How much charge puts FB¹³⁺'s 5gγ level at −3.125?

An electron in ℝ³ has H = −½Δ − λ(9/r_A + 5/r_B) in atomic units, with A and B fixed 0.4 apart. 5gγ is the lowest level with axial angular momentum 4. We enclose the coupling λ at which its energy is −3.125.

Bounds are rounded outwards (lower ones down, upper ones up), and the denominator ⟨P·WP⟩ is rounded down. Gaps come from the printed bounds.

Put ξ = (r_A+r_B)/0.4, η = (r_B−r_A)/0.4 and ψ = (x+iy)⁴e^(−0.5ξ)P(ξ,η), with AB along z. Times 2r_Ar_B, the equation becomes LP = λWP, with W = 5.6ξ + 1.6η ≥ 4 and
LP = −(ξ²−1)(P_ξξ − P_ξ) − 10ξ(P_ξ − 0.5P) − (1−η²)(P_ηη − 0.25P) + 10ηP_η.
L is symmetric for the weight [(ξ²−1)(1−η²)]⁴e^(−ξ), under which ξ and η are independent, with ⟨ξ⟩ = 2431/266, ⟨ξ²⟩ = 12288/133, ⟨ξ³⟩ = 272501/266, ⟨ξ⁴⟩ = 1644863/133, ⟨η²⟩ = 1/11, ⟨η⁴⟩ = 3/143, ⟨η⁶⟩ = 1/143 and ⟨η⁸⟩ = 7/2431.

λ is the lowest eigenvalue of this problem, and Temple's bound needs a floor ρ under the second. The values of 1/λ are the eigenvalues of the attraction relative to −½Δ + 3.125. For one charge Z they are (2/5)Z times 1/5 (once), 1/6, 1/7, …, from hydrogen's levels at m = 4. By Weyl's inequality, the sum's second is at most A's second plus B's first. So 1/λ₂ ≤ (18/5)(1/6) + (2)(1/5), and ρ = 1 will do. Adding the two top ones already gives λ ≥ 25/28.

L acts as
L(1) = 0.25 + 5ξ − 0.25η²,
L(η) = 10.25η + 5ξη − 0.25η³,
L(ξ) = −1 − 9.75ξ + 6ξ² − 0.25ξη²,
L(η²) = −2 + 22.25η² + 5ξη² − 0.25η⁴,
so P = 200 + ξ + 29η + 4η² has LP = 41 + 990.25ξ + 297.25η + 6ξ² + 145ξη + 39η² + 19.75ξη² − 7.25η³ − η⁴ and WP = 1120ξ + 320η + 5.6ξ² + 164ξη + 46.4η² + 22.4ξη² + 6.4η³.
Then ⟨P·LP⟩/⟨P·WP⟩ ≈ 2.039062×10⁶/2273373, the mean, is between 0.89693 and 0.89694, so λ ≤ 0.89694. The residual f = LP − 0.9WP is
41 − 17.75ξ + 9.25η + 0.96ξ² − 2.6ξη − 2.76η² − 0.41ξη² − 13.01η³ − η⁴.
Averaged over η, f² is about 1662.8 − 1451.8ξ + 395.20ξ² − 34.152ξ³ + 0.92160ξ⁴, and its exact coefficients give ⟨f²⟩ ≤ 1320. The variance is at most ⟨f²/W⟩/⟨P·WP⟩, and W ≥ 4 puts that under 1320/(4×2273373) ≤ 0.000146. Temple's bound, mean − variance/(ρ − mean), is λ ≥ 0.89693 − 0.000146/(1 − 0.89694) ≥ 0.8955.

Goerisch's device recovers what W ≥ 4 wastes: for any polynomial w, ⟨f²/W⟩ ≤ 2⟨fw⟩ − ⟨Ww²⟩ + ⟨(f−Ww)²⟩/4. From 330 at w = 0, the best w of degrees (0,1) in ξ and η gives 119 (λ ≥ 0.89642), (1,2) gives 33.3 (λ ≥ 0.89678), (1,4) gives 33.3 (λ ≥ 0.89678), (2,6) gives 28.6 (λ ≥ 0.89680) and (4,8) gives 27.3 (λ ≥ 0.89681).

At w = 0, dropping any term but the 200 from 200 + ξ + 29η + 4η² leaves [0.887, 0.898] without 29η, [0.8950, 0.8970] without ξ and [0.8954, 0.8970] without 4η².

Lehmann's method maximizes Temple's bound over all P of given degrees in ξ and η, still with ρ = 1. The small w has the same degrees as P, and the large w, which the gap refers to, one more in ξ and two more in η. Each row raises whichever degree turns out to help more.
degrees | λ ≥ (small w) | λ ≥ (large w) | λ ≤ | gap/λ | time
(0,0) | 0.88812 | 0.89632 | 0.89730 | 0.11% | 4 ms
(0,1) | 0.896613 | 0.896869 | 0.896932 | 0.0070% | 5 ms
(1,1) | 0.896780 | 0.896901 | 0.896923 | 0.0025% | 10 ms
(1,2) | 0.8968886 | 0.8969105 | 0.8969204 | 0.0011% | 20 ms
(2,2) | 0.8969121 | 0.8969170 | 0.8969197 | 0.00030% | 40 ms
(3,2) | 0.89691719 | 0.89691873 | 0.89691958 | 9.5×10⁻⁵% | 70 ms
(4,2) | 0.89691850 | 0.89691923 | 0.89691956 | 3.7×10⁻⁵% | 0.1 s
(5,2) | 0.89691889 | 0.89691940 | 0.89691955 | 1.7×10⁻⁵% | 0.2 s

By scaling, charges 9 and 5 at the distance 0.4λ have the energy (−3.125)/λ². By the virial theorem, distance times energy falls as they part, so FB¹³⁺ at 0.4 has 5gγ below (−3.125)/0.89692 ≤ −3.484.